Completing the square for H₅⁴⁺ as a piece of the body-centred cubic lattice

Nuclei 1–5, each of charge 1, are fixed at (0,0,2), (1,1,1), (1,1,3), (2,2,0) and (2,2,4), in units of 1/√3. An electron in ℝ³, at distances r₁, …, r₅ from them, has H = −½Δ − 1/r₁ − … − 1/r₅ in atomic units. We bound its ground energy E from below by an inequality that holds point by point.

Bounds are rounded outwards (lower ones down, upper ones up), and the proved floor on W also leaves a small margin. Gaps, and the percentages of them closed, come from the printed numbers.

For any real vector field F, ‖∇ψ + Fψ‖² ≥ 0 shows that E is at least the infimum of W = V + ½div F − ½|F|², V being H's potential. With unit vectors uᵢ pointing away from the nuclei, div uᵢ = 2/rᵢ. So F = u₁ + u₂ + u₃ + u₄ + u₅ cancels V exactly, but reaches |F| = 5 far away and proves only E ≥ −12.5.

The point group C₂v makes the sites within {2,3} and {4,5} equivalent. The distances are
site | to 1 | to 2 | to 3 | to 4 | to 5
1 | 0 | 1 | 1 | 2 | 2
2 | 1 | 0 | 1.15 | 1 | 1.91
4 | 2 | 1 | 1.91 | 0 | 2.31

Keep those cusps but let F = Σ fᵢuᵢ weaken with tᵢ = rᵢ/(rᵢ + 1.2). Then V + ½div F = Σ [(fᵢ − Zᵢ)/rᵢ + ½uᵢ·∇fᵢ], Zᵢ being the charges. Tuning the coefficients, and then searching among round ones nearby, gives
f₁ = 1 − 1.5t₁ − 3t₁² + 0.5t₁(t₂+t₃),
f₂ = 1 − 2t₂ − 0.5t₂² + 1.5t₂t₁ + t₂t₃ + 3t₂t₄,
f₄ = 1 − 1.5t₄ − 3t₄² + 0.5t₄t₁ + 0.5t₄t₂ + 0.5t₄t₃ + 0.5t₄t₅,
and the others by symmetry. Far away every t is 1, so Σ fᵢ = (−2.5) + 2×4 + 2×(−1.5) = 2.5 and W = −3.125. At some nearer points, in floating point, with W from the two rounded columns before it:
point | all tᵢ | all fᵢ | V + ½div F | ½F² | W
centroid | 0.45 0.33 0.33 0.53 0.53 | −0.13 1.14 1.14 −0.18 −0.18 | −3.592 | 0.225 | −3.817
midway 1–2 | 0.29 0.29 0.44 0.56 0.61 | 0.41 1.12 1.16 −0.30 −0.56 | −3.539 | 0.183 | −3.722
midway 2–4 | 0.56 0.29 0.56 0.29 0.63 | −0.52 1.04 1.41 0.60 −0.61 | −3.143 | 0.350 | −3.493
midway 2–3 | 0.40 0.32 0.32 0.54 0.54 | 0.03 1.13 1.13 −0.26 −0.26 | −3.705 | 0.054 | −3.759
midway 2–5 | 0.51 0.44 0.29 0.56 0.44 | −0.36 1.22 1.12 −0.29 0.14 | −3.336 | 0.601 | −3.937
At a nucleus W stays finite, but can depend on the direction of approach: −3.82 ± 0.004 at 1, −3.85 ± 0.17 at 2 and −3.17 ± 0.31 at 4. The lowest value that a search finds is −4.060, at the distances 1.1, 0.46, 1.1, 1.1, 1.8 from the nuclei. Points prove nothing between them, so interval arithmetic covers space, up to symmetry, with about 50000 boxes, and proves W ≥ −4.07 in all of them and beyond. Hence E ≥ −4.07.

W is concave in the coefficients, so tuning them is a convex problem. The proved floors below come from unrounded coefficients, tuned with a penalty on their size and a margin far away to spare boxes; the last column is the optimum without those, on sample points and uncertified. If ten million boxes give no proof, the penalty is raised, and the table counts only the last try. Gaps are measured from the top of −3.8189 ≤ E ≤ −3.8166, which 14 Sturmian shells give in 2.6 s.
terms in fᵢ | coefficients | E ≥ | gap/(−E) | boxes | time | optimum
tᵢ | 3 | −5.56 | 46% | 3000 | 0.2 s | −5.54
up to tᵢ² | 6 | −4.49 | 18% | 40000 | 0.4 s | −4.47
up to tᵢ⁴ | 12 | −4.34 | 14% | 600000 | 1.3 s | −4.27
up to tᵢ², tᵢtⱼ | 16 | −3.908 | 2.4% | 2000000 | 6.3 s | −3.902
up to tᵢ³, tᵢtⱼ | 19 | −3.887 | 1.8% | 3000000 | 10 s | −3.884
up to tᵢ⁴, tᵢtⱼ, tᵢ²tⱼ, tᵢtⱼ² | 42 | −3.843 | 0.69% | 7000000 | 25 s | −3.834

From the optimum −4.47, two more powers of tᵢ close 31% of the gap, and the products tᵢtⱼ instead close 87%. Leaving out one product and its symmetric partners lowers the optimum −3.902 to −4.005 for t₂t₄ (1 apart), −3.962 for t₁t₄ (2 apart) and −3.948 for t₁t₂ (1 apart), but widens the fourth row's optimal gap by under a fifth for t₂t₃ (1.15 apart), t₂t₅ (1.91 apart) or t₄t₅ (2.31 apart).